Replacing an exponential by a rational function for an exponential well in two dimensions

(a) A particle in two dimensions has H = −∇² + V with V = 1/r − 40e^(−r) (ħ²/2m = 1). E₀ is its lowest energy with angular momentum ℓ = 2. Enclose E₀ using only rational arithmetic for the lower bound.
(b) As in (a), with V = 2/r − 40e^(−r).

Bounds are rounded outwards (lower ones down, upper ones up). Gaps and percentages come from the rounded numbers as printed.

(a) Writing ψ = r²e^(2iθ)f(r) makes f a radial function in 6 dimensions, with ∇²f = f″ + 5f′/r and weight r⁵.

For real W(r), integrating ‖f′ + Wf‖² by parts gives H = A†A + U, with A = d/dr + W and U = V + div W − W², where div W = W′ + 5W/r (it is enough to treat f that vanish near r = 0). As A†A ≥ 0, E₀ ≥ inf U, and a number lies under U if the difference can be written with no negative term. Cutting the series of e^r makes the well deeper, so V may be replaced by a rational function under it.

With V ≥ 1/r − 40/(1 + r) and W = 2,
  div W − W² = −2(2r − 5)/r
  r(r + 1)(U + 66/5) = 46r²/5 − 99r/5 + 11 = (46/5)(r − 99/92)² + 319/920 ≥ 0
so E₀ ≥ −66/5 = −13.2.

With V ≥ 1/r − 40/(1 + r + r²/2) and W = 2(30r − 1)/(5(r² + 2r + 2)),
  div W − W² = −2(1200r³ − 1605r² − 1758r + 50)/(25r(r² + 2r + 2)²)
  (r² + 2r + 2)²(U + 135/16) = 135r⁴/16 + 139r³/4 − 209r²/2 + 439r/10 + 2239/100 = (r − 6/5)²(135r²/16 + 55r + 307/20) + 77r/50 + 143/500 ≥ 0
so E₀ ≥ −135/16 > −8.44.

With V ≥ 1/r − 40/(1 + r + r²/2 + r³/6) and W = 5/2,
  div W − W² = −25(r − 2)/(4r)
  r(r³ + 3r² + 6r + 6)(U + 63/8) = 13r⁴/8 + 147r³/8 + 201r²/4 − 597r/4 + 81 = (r − 1)²(13r²/8 + 173r/8 + 479/8) + 32(r − 409/512)² + 5775/8192 ≥ 0
so E₀ ≥ −63/8 > −7.88.

Upper bound. With the true V, f = e^(−ar) has ⟨H⟩ = a² + 2a/5 − 40(2a/(2a + 1))⁶, least near a = 2.49. For a = 5/2, E₀ ≤ 25/4 + 1 − 40(5/6)⁶ = −35843/5832 < −6.14.

So −7.88 ≤ E₀ ≤ −6.14, a gap of 27% of the kinetic energy (6.38). Numerically (uncertified) E₀ ≈ −6.336. On the same scale the lower bounds −13.20, −8.44 and −7.88 miss it by 108%, 33% and 24%, and the upper by 3.1%.

(b) With V ≥ 2/r − 40/(1 + r) and W = 2,
  div W − W² = −2(2r − 5)/r
  r(r + 1)(U + 37/3) = 25r²/3 − 59r/3 + 12 = (25/3)(r − 6/5)² + r/3 ≥ 0
so E₀ ≥ −37/3 > −12.34.

With V ≥ 2/r − 40/(1 + r + r²/2) and W = 4(15r − 1)/(5(r² + 2r + 2)),
  div W − W² = −4(600r³ − 855r² − 856r + 50)/(25r(r² + 2r + 2)²)
  (r² + 2r + 2)²(U + 15/2) = 15r⁴/2 + 32r³ − 108r² + 264r/5 + 574/25 = (r − 4/3)²(15r²/2 + 52r + 4/3) + 16(r − 203/180)² + 97/405 ≥ 0
so E₀ ≥ −15/2 = −7.5.

With V ≥ 2/r − 40/(1 + r + r²/2 + r³/6) and W = 5/2,
  div W − W² = −25(r − 2)/(4r)
  r(r³ + 3r² + 6r + 6)(U + 55/8) = 5r⁴/8 + 131r³/8 + 189r²/4 − 597r/4 + 87 = (r − 1)²(5r²/8 + 141r/8 + 639/8) + 2(r − 57/32)² + 399/512 ≥ 0
so E₀ ≥ −55/8 > −6.88.

Upper bound. With the true V, f = e^(−ar) has ⟨H⟩ = a² + 4a/5 − 40(2a/(2a + 1))⁶, least near a = 2.38. For a = 5/2, E₀ ≤ 25/4 + 2 − 40(5/6)⁶ = −30011/5832 < −5.14.

So −6.88 ≤ E₀ ≤ −5.14, a gap of 30% of the kinetic energy (5.88). Numerically (uncertified) E₀ ≈ −5.358. On the same scale the lower bounds −12.34, −7.50 and −6.88 miss it by 119%, 36% and 26%, and the upper by 3.7%.